Consistent marginals for the spin-3/2 Ising chain with single-ion anisotropy and a field along z

Each site n ∈ ℤ has a spin Sₙ of length 3/2 (ħ = 1), and

H = Σₙ [−SˣₙSˣₙ₊₁ + 2 (Sᶻₙ)² − 2.25 Sᶻₙ].

Bound the ground-state energy per site, e, by requiring a cluster's density matrix to look translation invariant.

Gaps and percentages come from the printed, rounded numbers, unless stated otherwise.

On S₁S₂S₃, sharing each term equally among its copies gives

K = −(1/2) (Sˣ₁Sˣ₂ + Sˣ₂Sˣ₃) + (2/3) [(Sᶻ₁)² + (Sᶻ₂)² + (Sᶻ₃)²] − (3/4) (Sᶻ₁ + Sᶻ₂ + Sᶻ₃),

whose translates add up to H. The sectors of K begin at −1.597 for even parity of the number of steps down from all spins up and −1.66015 for odd. So e ≥ −1.6602 (bounds are verified and rounded outwards). Averaged over translations, the true state has the same reduced density matrix (marginal) on S₁S₂ and S₂S₃, and minimizing ⟨K⟩ under that condition raises the bound to −1.6333. To see what matters, each row below requires one more operator to have the same mean on all its copies in the cluster. Each was picked for its gain and simplicity, from up to 13 tried at that step.

operator | copies' means in the previous optimal density matrix | e ≥ | part of the full gain so far | lost if only this row is dropped (from unrounded values)
(Sˣₙ)² | 1.97, 2.06, 1.97 | −1.6491 | 41% | 1%
(Sᶻₙ)³ | 0.44, 0.57, 0.44 | −1.6433 | 63% | 0.4%
Sᶻₙ | 0.449, 0.413, 0.449 | −1.6344 | 96% | 37%
(Sᶻₙ)² | 0.548, 0.552, 0.548 | −1.6333 | 100% | 4%

The multipliers of these conditions add terms that cancel between translates. Rounded, they give the certificate

K′ = −0.5 Sˣ₁Sˣ₂ − 0.5 Sˣ₂Sˣ₃ + 0.3 (Sᶻ₁)² + 1.4 (Sᶻ₂)² + 0.3 (Sᶻ₃)² − 0.4 Sᶻ₁ − 1.45 Sᶻ₂ − 0.4 Sᶻ₃ + 0.15 (Sˣ₁)² − 0.3 (Sˣ₂)² + 0.15 (Sˣ₃)² + 0.05 (Sᶻ₁)³ − 0.1 (Sᶻ₂)³ + 0.05 (Sᶻ₃)³.

The sectors of K′ begin at −1.589 for even parity and −1.63354 for odd. So e ≥ −1.6336. The last row's −1.6333 uses the multipliers before rounding, in a separate certificate.

Matrix-product states of bond dimension χ give e ≤ −1.6058 (χ = 2) and −1.6059 (χ = 4 to 32). The best product state found has −1.60138, so the correlation energy is about 0.00452. The table's three lower bounds impose no condition, equal means for the terms of H, and equal marginals. The gap from the third to −1.6059 is given relative to the correlation energy.

cluster | states | no condition | terms of H | marginals | gap | time
S₁S₂ | 16 | −1.711 | −1.711 | −1.711 | 23× | 0.03 s
S₁S₂S₃ | 64 | −1.6602 | −1.6342 | −1.6333 | 606% | 0.04 s
S₁…S₄ | 256 | −1.643 | −1.6153 | −1.6149 | 199% | 1 s

Hence −1.6149 ≤ e ≤ −1.6059. The lower bound comes from the marginals on S₁…S₄, by a separate certificate that is not printed. On S₁…S₄, operators outside H close 4% of the gap left at −1.6153.

uncertified mean | optimum on 3 spins | on 4 | trial state
SˣₙSˣₙ₊₁ | 1.754 | 1.782 | 1.812
(Sᶻₙ)² | 0.550 | 0.570 | 0.587
Sᶻₙ | 0.435 | 0.432 | 0.430
(Sˣₙ)² | 2.011 | 2.020 | 2.028
(Sᶻₙ)³ | 0.508 | 0.536 | 0.558

The optimum has entropy under 0.01 bits on S₁S₂S₃ but 0.92 on S₁S₂, a drop that no translation-invariant state can have. On S₁…S₄ the drop is 0.94 bits.

With coefficient g on O = Sᶻₙ, equal marginals within S₁S₂S₃ and freshly optimized trial states with χ ≤ 16 give:

g | e ≥ | e ≤ | product state | gap | ⟨O⟩ at the optimum | in the trial state
−0.5625 | −1.1507 | −1.1491 | −1.1468 | 70% | 0.116 | 0.109
−1.125 | −1.2499 | −1.2411 | −1.2381 | 293% | 0.236 | 0.218
−2.25 | −1.6333 | −1.6059 | −1.60138 | 606% | 0.435 | 0.430
−3.375 | −2.2232 | −2.2092 | −2.2045 | 298% | 0.623 | 0.645
−4.5 | −3.06521 | −3.06479 | −3.05874 | 6.9% | 0.885 | 0.882